The order of levels in a quadratic-plus-sextic potential in three dimensions

(a) A particle in three dimensions has H = −∇² + V with V = 4r⁶ − r²/2 (ħ²/2m = 1). Let E(n, ℓ) be the level with n radial nodes and angular momentum ℓ ≥ 0. Place E(1, 1) among the nodeless levels E(0, ℓ).
(b) As in (a), with V = 4r⁶ − 2r².

Bounds are rounded outwards (lower ones down, upper ones up). Percentages come from the rounded numbers as printed.

(a) Sector ℓ = 1. Writing ψ = rYf(r), with Y a spherical harmonic, makes f a radial function in 5 dimensions, with ∇²f = f″ + 4f′/r and weight r⁴. The harmonic potential V₀ = 16r² has levels eₙ = 4(4n + 5). Since
  V − V₀ + 13 = 4r⁶ − 33r²/2 + 13 = 4r²(r² − 5/4)² + 10(r² − 91/80)² + 39/640 ≥ 0
min–max gives E(1, 1) ≥ 36 − 13 = 23.

Take φ = √r·e^(−5r²/2) and the orthogonal χ = (r² − 3/5)φ. Matrix elements are taken as (g, Hh) = ∫(g′h′ + Vgh). Averaging over the normalized φ², ⟨rⁿ⁺²⟩/⟨rⁿ⟩ = (n + 6)/10, so ⟨1/r²⟩ = 5/2, ⟨r²⟩ = 3/5, ⟨r⁴⟩ = 12/25, ⟨r⁶⟩ = 12/25, ⟨r⁸⟩ = 72/125 and ⟨r¹⁰⟩ = 504/625. Then
  (φ, Hφ) = ⟨4r⁶ + 49r²/2 − 5 + 1/(4r²)⟩ = 48/25 + 147/10 − 5 + 5/8 = 2449/200
  (φ, Hχ) = ⟨4r⁸ − 12r⁶/5 + 49r⁴/2 − 297r²/10 + 17/4 − 3/(20r²)⟩ = 288/125 − 144/125 + 294/25 − 891/50 + 17/4 − 3/8 = −1033/1000
  (χ, Hχ) = ⟨4r¹⁰ − 24r⁸/5 + 1297r⁶/50 − 272r⁴/5 + 3307r²/100 − 33/10 + 9/(100r²)⟩ = 2016/625 − 1728/625 + 7782/625 − 3264/125 + 9921/500 − 33/10 + 9/40 = 3567/1000
  ‖χ‖² = ⟨r⁴ − 6r²/5 + 9/25⟩ = 12/25 − 18/25 + 9/25 = 3/25
The Ritz values solve (E − 2449/200)(E − 1189/40) = 1067089/120000, so E(0, 1) ≤ 4197/200 − √((437/50)² + 1067089/120000) < 11.76 and E(1, 1) ≤ 4197/200 + √((437/50)² + 1067089/120000) < 30.22.

Sector ℓ = 2, where ψ = r²f(r) times a harmonic and the weight is r⁶. The state f = e^(−ar²/2) has ⟨rⁿ⁺²⟩/⟨rⁿ⟩ = (n + 7)/(2a), and kinetic energy 7a/2. So ⟨H⟩ = 7a/2 + 693/(2a³) − 7/(4a), which has a minimum near a = 4.12, and a = 4 gives E(0, 2) ≤ 14 + 693/128 − 7/16 = 2429/128 < 18.98.

Sector ℓ = 4, where ψ = r⁴f(r) times a harmonic and the weight is r¹⁰. Here H ≥ inf U with U = V + div W − W² and div W = W′ + 10W/r. For W = 4r,
  div W = 44 and W² = 16r²
  U = 4r⁶ − 33r²/2 + 44
  U − 31 = 4r⁶ − 33r²/2 + 13 = 4r²(r² − 5/4)² + 10(r² − 91/80)² + 39/640 ≥ 0
so E(0, 4) ≥ 31.

So E(0, 2) < E(1, 1) < E(0, 4), with 23.00 ≤ E(1, 1) ≤ 30.22, a width of 40% of its numerical height above E(0, 1). These bounds don't place E(0, 3). Numerically (uncertified), E(1, 1) ≈ 29.640, E(0, 1) ≈ 11.612, E(0, 2) ≈ 18.441, E(0, 3) ≈ 26.216 and E(0, 4) ≈ 34.833.

(b) Sector ℓ = 1. Writing ψ = rYf(r), with Y a spherical harmonic, makes f a radial function in 5 dimensions, with ∇²f = f″ + 4f′/r and weight r⁴. Let ξ = P exp(−∫W dr) have one node. States that vanish at ξ's node form a subspace of codimension one, on which Barta's argument works on each side, so E(1, 1) ≥ inf U with U = Hξ/ξ = V + div W − W² + (2WP′ − ∇²P)/P and div W = W′ + 4W/r. W is chosen to cancel the pole, and primes mean d/dr. Take P = r² − 7/10 and W = 5r³/4 + 151r/56. Then
  2WP′ − ∇²P = 5r⁴ + 151r²/14 − 10 = (5r² + 100/7)(r² − 7/10)
  V + div W − W² = 39r⁶/16 − 755r⁴/112 − 1633r²/3136 + 755/56
  U = 39r⁶/16 − 755r⁴/112 + 14047r²/3136 + 1555/56
  U − 55/2 = (39/16)r²(r² − 17/12)² + (37/224)(r² − 5/4)² + 11r²/37632 + 5/512 ≥ 0
so E(1, 1) ≥ 55/2 = 27.5.

Take φ = √r·e^(−5r²/2) and the orthogonal χ = (r² − 3/5)φ. Averaging over the normalized φ², ⟨rⁿ⁺²⟩/⟨rⁿ⟩ = (n + 6)/10, so ⟨1/r²⟩ = 5/2, ⟨r²⟩ = 3/5, ⟨r⁴⟩ = 12/25, ⟨r⁶⟩ = 12/25, ⟨r⁸⟩ = 72/125 and ⟨r¹⁰⟩ = 504/625. Then
  (φ, Hφ) = ⟨4r⁶ + 23r² − 5 + 1/(4r²)⟩ = 48/25 + 69/5 − 5 + 5/8 = 2269/200
  (φ, Hχ) = ⟨4r⁸ − 12r⁶/5 + 23r⁴ − 144r²/5 + 17/4 − 3/(20r²)⟩ = 288/125 − 144/125 + 276/25 − 432/25 + 17/4 − 3/8 = −1213/1000
  (χ, Hχ) = ⟨4r¹⁰ − 24r⁸/5 + 611r⁶/25 − 263r⁴/5 + 3253r²/100 − 33/10 + 9/(100r²)⟩ = 2016/625 − 1728/625 + 7332/625 − 3156/125 + 9759/500 − 33/10 + 9/40 = 3387/1000
  ‖χ‖² = ⟨r⁴ − 6r²/5 + 9/25⟩ = 12/25 − 18/25 + 9/25 = 3/25
The Ritz values solve (E − 2269/200)(E − 1129/40) = 1471369/120000, so E(0, 1) ≤ 3957/200 − √((211/25)² + 1471369/120000) < 10.65 and E(1, 1) ≤ 3957/200 + √((211/25)² + 1471369/120000) < 28.93.

Sector ℓ = 3, where ψ = r³f(r) times a harmonic and the weight is r⁸. The state f = e^(−ar²/2) has ⟨rⁿ⁺²⟩/⟨rⁿ⟩ = (n + 9)/(2a), and kinetic energy 9a/2. So ⟨H⟩ = 9a/2 + 1287/(2a³) − 9/a, which has a minimum near a = 4.44, and a = 4 gives E(0, 3) ≤ 18 + 1287/128 − 9/4 = 3303/128 < 25.81.

Sector ℓ = 4, where ψ = r⁴f(r) times a harmonic and the weight is r¹⁰. Here H ≥ inf U with U = V + div W − W² and div W = W′ + 10W/r. For W = 4r,
  div W = 44 and W² = 16r²
  U = 4r⁶ − 18r² + 44
  U − 117/4 = 4r⁶ − 18r² + 59/4 = 4r²(r² − 5/4)² + 10(r² − 97/80)² + 31/640 ≥ 0
so E(0, 4) ≥ 117/4 = 29.25.

So E(0, 3) < E(1, 1) < E(0, 4), with 27.50 ≤ E(1, 1) ≤ 28.93, a width of 8.0% of its numerical height above E(0, 1). Numerically (uncertified), E(1, 1) ≈ 28.307, E(0, 1) ≈ 10.505, E(0, 3) ≈ 24.643 and E(0, 4) ≈ 33.070.